Consistent marginals for a spin-½ chain with XXZ, ZXX, XYY and YYX terms

Each site n ∈ ℤ has a spin ½, with Pauli matrices Xₙ, Yₙ, Zₙ, and

H = Σₙ [−XₙXₙ₊₁Zₙ₊₂ − ZₙXₙ₊₁Xₙ₊₂ + 2 (XₙYₙ₊₁Yₙ₊₂ + YₙYₙ₊₁Xₙ₊₂)].

Bound the ground-state energy per site, e, by requiring a cluster's density matrix to look translation invariant.

Gaps and percentages come from the printed, rounded numbers, unless stated otherwise.

On sites 1…4, sharing each term equally among its copies gives

K = −(1/2) (X₁X₂Z₃ + X₂X₃Z₄ + Z₁X₂X₃ + Z₂X₃X₄) + X₁Y₂Y₃ + X₂Y₃Y₄ + Y₁Y₂X₃ + Y₂Y₃X₄,

whose translates add up to H. The lowest of the 16 levels of K is −3.6426. So e ≥ −3.643 (bounds are verified and rounded outwards). Averaged over translations, the true state has the same reduced density matrix (marginal) on sites 1, 2, 3 and on 2, 3, 4, and minimizing ⟨K⟩ under that condition raises the bound to −3.243. To see what matters, each row below requires one more operator to have the same mean on all its copies in the cluster. Each was picked for its gain and simplicity, from up to 13 tried at that step.

operator | copies' means in the previous optimal density matrix | e ≥ | part of the full gain so far | lost if only this row is dropped (from unrounded values)
Xₙ | −0.83, −0.14, −0.14, −0.83 | −3.385 | 65% | 17%
ZₙXₙ₊₁ | −0.63, −0.54, −0.26 | −3.368 | 69% | 10%
XₙZₙ₊₁ | −0.22, −0.48, −0.09 | −3.326 | 79% | 10%
ZₙZₙ₊₁ | 0.09, 0.31, 0.09 | −3.314 | 82% | 5%
XₙXₙ₊₁Zₙ₊₂ | 0.378, 0.442 | −3.310 | 83% | 2%
ZₙXₙ₊₁Xₙ₊₂ | 0.45, 0.36 | −3.302 | 85% | 2%

The multipliers of these conditions add terms that cancel between translates. Rounded, they give the certificate

K′ = −0.68 X₁X₂Z₃ − 0.32 X₂X₃Z₄ − 0.32 Z₁X₂X₃ − 0.68 Z₂X₃X₄ + X₁Y₂Y₃ + X₂Y₃Y₄ + Y₁Y₂X₃ + Y₂Y₃X₄ − 0.14 X₁ + 0.14 X₂ + 0.14 X₃ − 0.14 X₄ + 0.08 Z₁X₂ − 0.38 Z₂X₃ + 0.3 Z₃X₄ + 0.3 X₁Z₂ − 0.38 X₂Z₃ + 0.08 X₃Z₄ − 0.06 Z₁Z₂ + 0.12 Z₂Z₃ − 0.06 Z₃Z₄.

The lowest of the 16 levels of K′ is −3.3038. So e ≥ −3.304. The last row's −3.302 uses the multipliers before rounding, and the full −3.243 uses all the conditions, in separate certificates.

Matrix-product states of bond dimension χ give e ≤ −2.602 (χ = 2), −2.671 (χ = 4), −2.708 (χ = 8) and −2.709 (χ = 16 to 32). The best product state found has −1.590, so the correlation energy is about 1.119. The table's three lower bounds impose no condition, equal means for the terms of H, and equal marginals. The gap from the third to −2.709 is given relative to the correlation energy.

cluster | states | no condition | terms of H | marginals | gap | time
1, 2, 3 | 8 | −4.473 | −4.473 | −4.473 | 158% | 0.01 s
1…4 | 16 | −3.643 | −3.447 | −3.243 | 48% | 0.01 s
1…5 | 32 | −3.122 | −3.077 | −2.850 | 13% | 0.02 s
1…6 | 64 | −3.072 | −2.959 | −2.845 | 12% | 0.08 s
1…7 | 128 | −3.033 | −2.884 | −2.767 | 5.2% | 2 s

Hence −2.767 ≤ e ≤ −2.709. The lower bound comes from the marginals on sites 1…7, by a separate certificate that is not printed. On sites 1…7, operators outside H close 67% of the gap left at −2.884.

uncertified mean | optimum on 4 spins | on 7 | trial state
XₙXₙ₊₁Zₙ₊₂ | 0.378 | 0.401 | 0.407
ZₙXₙ₊₁Xₙ₊₂ | 0.378 | 0.401 | 0.407
XₙYₙ₊₁Yₙ₊₂ | −0.622 | −0.491 | −0.474
YₙYₙ₊₁Xₙ₊₂ | −0.622 | −0.491 | −0.474
Xₙ | −0.207 | −0.451 | −0.480
ZₙXₙ₊₁ | −0.293 | −0.383 | −0.434
XₙZₙ₊₁ | −0.293 | −0.383 | −0.434
ZₙZₙ₊₁ | −0.017 | −0.027 | −0.103

The optimum has entropy 1.46 bits on sites 1…4 but 1.79 on 1, 2, 3, a drop that no translation-invariant state can have. On 1…7 the drop is 0.84 bits.

With coefficient g on O = YₙYₙ₊₁Xₙ₊₂, equal marginals within sites 1…6 and freshly optimized trial states with χ ≤ 16 give:

g | e ≥ | e ≤ | product state | gap | ⟨O⟩ at the optimum | in the trial state
0.5 | −2.100 | −2.013 | −1.050 | 9.0% | −0.479 | −0.449
1 | −2.343 | −2.241 | −1.225 | 10% | −0.492 | −0.461
2 | −2.845 | −2.709 | −1.590 | 12% | −0.511 | −0.474
3 | −3.363 | −3.186 | −1.964 | 14% | −0.524 | −0.481
4 | −3.892 | −3.669 | −2.342 | 17% | −0.533 | −0.485